Model of an ion on its third red and first blue sidebands with a Stark term and a Kerr term: third level of a sector

A doublet (σz = ±1, σ₊ = σ₋† = |↑⟩⟨↓|) couples to an untruncated oscillator a. In units of a's quantum,
H = a†a + 0.1σz − 0.1σz a†a + 0.05a†²a² + 0.2(a³σ₊ + a†³σ₋) + 1.5(a†σ₊ + aσ₋).
Enclose the third-lowest eigenvalue E among the states that H connects to |1,↓⟩ (one quantum).

Bounds are rounded outwards (lower ones down, upper ones up). Gaps come from the printed numbers.

a³σ₊ annihilates |1,↓⟩, and a†σ₊ and a†³σ₋ alternately generate |1,↓⟩, |2,↑⟩, |5,↓⟩, |6,↑⟩, |9,↓⟩, …. In this chain d(n) = ⟨n|H|n⟩ and β(n) = ⟨n−1|H|n⟩², counting sites from 0.
|4j+1,↓⟩: d(2j) = (4j+1) − 0.1 + 0.1(4j+1) + 0.05(4j+1)(4j) = 0.8j² + 4.6j + 1, β(2j) = 0.04(4j+1)(4j)(4j−1).
|4j+2,↑⟩: d(2j+1) = (4j+2) + 0.1 − 0.1(4j+2) + 0.05(4j+2)(4j+1) = 0.8j² + 4.2j + 2, β(2j+1) = 2.25(4j+2).
Thus d = 1, 2, 6.4, 7, 13.4, 13.6, 22, 21.8, … and β = 0, 4.5, 2.4, 13.5, 20.16, 22.5, 68.64, 31.5, ….

For any weight q > 0, a link can lower the energy by at most qψ(n)² + (β/q)ψ(n−1)², by a completed square. So H ≥ diag R, with R(n) = d(n) − q(n) − β(n+1)/q(n+1) and q(0) = 0. For the tail, q(2j) = 0.05(4j+1)(4j) and q(2j+1) = 0.4(4j+2) give
R(2j) = 0.8j² + 4.6j + 1 − 0.05(4j+1)(4j) − 5.625 = 4.4j − 4.625,
R(2j+1) = 0.8j² + 4.2j + 2 − 0.4(4j+2) − 0.8(4j+3) = 0.8j² − 0.6j − 1.2.
Beyond site 10, R(n) ≥ R(11) = 15.8 ≥ x = 3.658, so there the pivots of H − x, eliminated inwards by p(n) = d(n) − x − β(n+1)/p(n+1), are at least q(n). From q(11) = 8.8, rounding down:
p(10): 40.342 − 49.5/8.8 → 34.717
p(9): 27.942 − 319.2/34.717 → 18.747
p(8): 28.542 − 40.5/18.747 → 26.381
p(7): 18.142 − 163.2/26.381 → 11.955
p(6): 18.342 − 31.5/11.955 → 15.707
p(5): 9.942 − 68.64/15.707 → 5.571
p(4): 9.742 − 22.5/5.571 → 5.703
p(3): 3.342 − 20.16/5.703 → −0.193
p(2): 2.742 + 13.5/0.193 → 72.69
p(1): −1.658 − 2.4/72.69 → −1.692
p(0): −2.658 + 4.5/1.692 → 0.001
With two negative pivots, Sylvester's law of inertia allows at most two levels below x, so E ≥ 3.658.

Cutting the chain after site 10 can only raise each level (Ritz). At x = 3.66, rounding up:
p(10): 40.34 → 40.34
p(9): 27.94 − 319.2/40.34 → 20.028
p(8): 28.54 − 40.5/20.028 → 26.518
p(7): 18.14 − 163.2/26.518 → 11.986
p(6): 18.34 − 31.5/11.986 → 15.712
p(5): 9.94 − 68.64/15.712 → 5.572
p(4): 9.74 − 22.5/5.572 → 5.702
p(3): 3.34 − 20.16/5.702 → −0.195
p(2): 2.74 + 13.5/0.195 → 71.971
p(1): −1.66 − 2.4/71.971 → −1.693
p(0): −2.66 + 4.5/1.693 → −0.001
Three are negative, so E < 3.66.

Likewise, with more digits and enough sites to converge, for levels 1 to 4:
level | uncoupled | lower | upper
1 | 1 | −0.8729 | −0.8728
2 | 2 | 1.6726 | 1.6727
3 | 6.4 | 3.6590 | 3.6591
4 | 7 | 5.8763 | 5.8764
Levels 2 and 3 stay at least 1.98 apart.

Levels 2 to 4 have the mean spacing D ≈ 2.10. Each row is a separate certificate, whose pivots keep more digits than the worked ones.
last site kept | lower (pivots) | upper (chain cut there) | gap/D | time
2 | −1.00 (tail) | 6.97 | 3.8 | 3 ms
4 | 0.80 (tail) | 3.83 | 1.4 | 4 ms
6 | 3.611 | 3.680 | 0.033 | 4 ms
8 | 3.6566 | 3.6601 | 0.0017 | 5 ms
11 | 3.659089 | 3.659103 | 6.7e-6 | 5 ms
14 | 3.6590968616 | 3.6590968679 | 3.0e-9 | 5 ms
(tail): set by the least R further out.

The uncertified eigenvector's largest weights are 49.9% on |2,↑⟩, 31.8% on |1,↓⟩ and 8.2% on |6,↑⟩, with ⟨a†a⟩ ≈ 2.81 and ⟨σz⟩ ≈ 0.241.